Temple's inequality for a well between two plateaus

(a) A particle on the line has H = −d²/dx² + V with V = 12 tanh⁴x − tanh³x (ħ²/2m = 1). E₀ is its lowest energy. Enclose E₀ from the mean and variance of H in simple states, with a proved bound on the next level.
(b) As in (a), with V = 12 tanh⁴x − 4 tanh³x.

Bounds are rounded outwards (lower ones down, upper ones up), ρ is rounded down, and energy variances are rounded up. Gaps and percentages come from the rounded numbers as printed.

(a) Put t = tanh x ∈ (−1, 1), so that t′ = 1 − t² and V = 12t⁴ − t³, which tends to 13 on the left and 11 on the right.

Let E₁ be the bottom of the rest of the spectrum. The Rosen–Morse potential V₀ = 12t² − t/2 has levels eₙ = 12 − (3 − n)² − (1/16)/(3 − n)² while 3 − n > 1/2, and a continuum from 23/2. Since
  V − V₀ + 25/8 = 12t⁴ − t³ − 12t² + t/2 + 25/8 = 12(t² − t/24 − 1/2)² + (1/48)(t + 1)(1 − t) + 5/48 ≥ 0
min–max gives E₁ ≥ 511/64 − 25/8 = 311/64.

If E₁ ≥ ρ, then (H − E₀)(H − ρ) ≥ 0, so a state of mean energy η < ρ and variance σ² gives Temple's bounds η − σ²/(ρ − η) ≤ E₀ ≤ η. Take ρ = 24/5.

For ψ = φ = (sech x)^(5/2), (H − 5/2)ψ = (12t⁴ − t³ − 35t²/4)φ. Averaging over the normalized φ², (n + 5)⟨tⁿ⁺¹⟩ = n⟨tⁿ⁻¹⟩, so ⟨t²⟩ = 1/6, ⟨t³⟩ = 0, ⟨t⁴⟩ = 1/16, ⟨t⁵⟩ = 0, ⟨t⁶⟩ = 1/32, ⟨t⁷⟩ = 0 and ⟨t⁸⟩ = 7/384. Then
  (ψ, (H − 5/2)ψ) = ⟨12t⁴ − t³ − 35t²/4⟩ = 3/4 − 35/24 = −17/24
  ‖(H − 5/2)ψ‖² = ⟨144t⁸ − 24t⁷ − 209t⁶ + 35t⁵/2 + 1225t⁴/16⟩ = 21/8 − 209/32 + 1225/256 = 225/256
so η = 5/2 − 17/24 = 43/24 and σ² = 225/256 − (17/24)² = 869/2304. Thus E₀ ≥ 43/24 − (869/2304)/(24/5 − 43/24) = 19249/11552 > 1.666.

So 1.666 ≤ E₀ ≤ 1.792, a gap of 7.2% of the zero-point energy (1.76). Numerically (uncertified) E₀ ≈ 1.7635. On the same scale the lower bound misses it by 5.5%, and the upper by 1.6%. With the numerical E₁ ≈ 5.657 for ρ, this state would give about 1.6941 (uncertified).

(b) Put t = tanh x ∈ (−1, 1), so that t′ = 1 − t² and V = 12t⁴ − 4t³, which tends to 16 on the left and 8 on the right.

The Rosen–Morse potential V₀ = 12t² − 2t has levels eₙ = 12 − (3 − n)² − 1/(3 − n)² while 3 − n > 1, and a continuum from 10. Since
  V − V₀ + 10/3 = 12t⁴ − 4t³ − 12t² + 2t + 10/3 = 12(t² − t/6 − 1/2)² + (1/3)(t + 1)(1 − t) ≥ 0
min–max gives E₁ ≥ 31/4 − 10/3 = 53/12.

Take ρ = 53/12.

For ψ = φ = e^(x/2) (sech x)^(7/3), (H − 25/12)ψ = (12t⁴ − 4t³ − 70t²/9 + 7t/3)φ. Averaging over the normalized φ², (n + 14/3)⟨tⁿ⁺¹⟩ = n⟨tⁿ⁻¹⟩ + ⟨tⁿ⟩, so ⟨t⟩ = 3/14, ⟨t²⟩ = 3/14, ⟨t³⟩ = 27/280, ⟨t⁴⟩ = 27/280, ⟨t⁵⟩ = 81/1456, ⟨t⁶⟩ = 81/1456, ⟨t⁷⟩ = 243/6656 and ⟨t⁸⟩ = 243/6656. Then
  (ψ, (H − 25/12)ψ) = ⟨12t⁴ − 4t³ − 70t²/9 + 7t/3⟩ = 81/70 − 27/70 − 5/3 + 1/2 = −83/210
  ‖(H − 25/12)ψ‖² = ⟨144t⁸ − 96t⁷ − 512t⁶/3 + 1064t⁵/9 + 3388t⁴/81 − 980t³/27 + 49t²/9⟩ = 2187/416 − 729/208 − 864/91 + 171/26 + 121/30 − 7/2 + 7/6 = 599/1120
so η = 25/12 − 83/210 = 709/420 and σ² = 599/1120 − (83/210)² < 0.379. Thus E₀ ≥ 709/420 − 0.379/(53/12 − 709/420) > 1.549.

So 1.549 ≤ E₀ ≤ 1.689, a gap of 8.4% of the zero-point energy (1.66). Numerically (uncertified) E₀ ≈ 1.6458. On the same scale the lower bound misses it by 5.8%, and the upper by 2.6%. With the numerical E₁ ≈ 5.258 for ρ, this state would give about 1.5819 (uncertified).